Gap at charge neutrality of a Dirac cone in a hexagonal superlattice with plane group p3

In the infinite plane, H = σ·p + U + mσz with p = −i∇ and

U = 0.2 C₁ − 0.1 C₂ − 0.1 C₃
m = 0.1
C₁ = sin x − sin y − sin(x − y)
C₂ = sin(2x − y) − sin(x − 2y) − sin(x + y)
C₃ = sin 2x − sin 2y − sin(2x − 2y)

The coordinates are the phases of the reciprocal basis vectors b₁ and b₂, the second anticlockwise of the first, and energies are in units of ħ|b₁| times the cone's velocity. Reciprocal vectors G = (h, j) have integer entries, and |G|² = h² + hj + j². Number the bands in order as …, −1, 1, …, continuing from the bare cones. Bound Δ = min E₁(k) − max E₋₁(k).

Bounds, including those on ‖W‖ and |k| below, are rounded outwards (lower ones down, upper ones up). Percentages and bounds on Δ come from the printed numbers.

Subdivision bounds the two entries of W = U + mσz: −0.68 ≤ 0.1 + 0.2 C₁ − 0.1 C₂ − 0.1 C₃ ≤ 0.88 and −0.88 ≤ −0.1 + 0.2 C₁ − 0.1 C₂ − 0.1 C₃ ≤ 0.68. So ‖W‖ ≤ 0.88.

H has no lowest level, so a truncated matrix A gives no bound by itself. In the window |E| < 0.57, and for |k| ≤ 0.578, an omitted wave keeps a margin d = |G| − 0.578 − 0.88 − 0.57. If every d is positive, the omitted block of H − E has an inverse between ±1/d, even while W is being switched on. So by the Schur complement, with N states kept, bands −1 and 1 lie between levels N/2 and N/2 + 1 of A − R and the same levels of A + R, where R = Σ W|p⟩⟨p|W/d over the omitted states. A bound counts only if it falls inside the window. Where a coarse search puts the edges:

states | least d | E₋₁ at Γ, in A | certified | E₁ at Γ, in A | certified
14 | (√3 − 0.578) − 1.45 ≈ −0.30 | −0.0884 | no bound | 0.0884 | no bound
38 | (√7 − 0.578) − 1.45 ≈ 0.62 | −0.0857 | [−0.0882, −0.0832] | 0.0857 | [0.0832, 0.0882]
86 | (√13 − 0.578) − 1.45 ≈ 1.58 | −0.08550 | [−0.08558, −0.08541] | 0.08550 | [0.08541, 0.08558]

In A, E₋₁ is too low with 14 or 38 states, and E₁ is too high with 14 or 38 states. The lattice's symmetries, with the spin turned to match, leave 1/3 of the zone, a polygon with corners Γ = (0, 0), M′ = (1/2, −1/2), M = (0, 1/2), K′ = (2/3, −1/3) and K = (1/3, 1/3).

k | bare cones | E₋₁ | E₁
Γ | 0, 0 | [−0.086, −0.085] | [0.085, 0.086]
M′ | −0.50, 0.50 | [−0.442, −0.440] | [0.440, 0.442]
K | −0.58, 0.58 | [−0.452, −0.451] | [0.451, 0.452]
K′ | −0.58, 0.58 | [−0.489, −0.488] | [0.488, 0.489]

A is affine in k. On a triangle, the top Ritz value of A + R in the centre's states up to band −1 is convex, and so greatest at a corner. Six triangles give E₋₁ ≤ −0.025:

corners | top Ritz value there
Γ, M, (1/6, 1/6) | −0.026, −0.424, −0.262
Γ, (1/3, −1/6), K | −0.026, −0.215, −0.397
Γ, M′, (1/3, −1/6) | −0.025, −0.427, −0.263
(1/6, 1/6), M, K | −0.269, −0.418, −0.434
(1/3, −1/6), M′, K′ | −0.270, −0.420, −0.469
(1/3, −1/6), K′, K | −0.253, −0.435, −0.359

For E₁, add to A − R a large multiple of the projector on the centre's states up to band −1. By its rank, the least eigenvalue is still at most the level that bounds E₁. That is concave, and so least at a corner. Six triangles give E₁ ≥ 0.025:

corners | least eigenvalue there
Γ, M, (1/6, 1/6) | 0.025, 0.424, 0.262
Γ, (1/3, −1/6), K | 0.025, 0.215, 0.397
Γ, M′, (1/3, −1/6) | 0.025, 0.426, 0.263
(1/6, 1/6), M, K | 0.269, 0.418, 0.434
(1/3, −1/6), M′, K′ | 0.270, 0.420, 0.469
(1/3, −1/6), K′, K | 0.253, 0.435, 0.358

Conversely, E₋₁ ≥ −0.08558 at Γ and E₁ ≤ 0.08558 there too, so Δ ≤ 0.17116. The slack is the distance to that, as a share of its size. Now bisect the worst cell repeatedly, each half keeping its parent's bound if that is better.

triangles | max E₋₁ ≤ | min E₁ ≥ | Δ ≥ | slack | time
6 + 6 | −0.025 | 0.025 | 0.050 | 71% | 0.1 s
24 + 24 | −0.0807 | 0.0806 | 0.1613 | 5.8% | 0.7 s
100 + 100 | −0.08541 | 0.08541 | 0.17082 | 0.20% | 3.1 s

So 0.17082 ≤ Δ ≤ 0.17116. Discarding the cells whose bounds rule them out puts the maximum within 0.019 of Γ and the minimum within 0.019 of Γ, up to symmetry.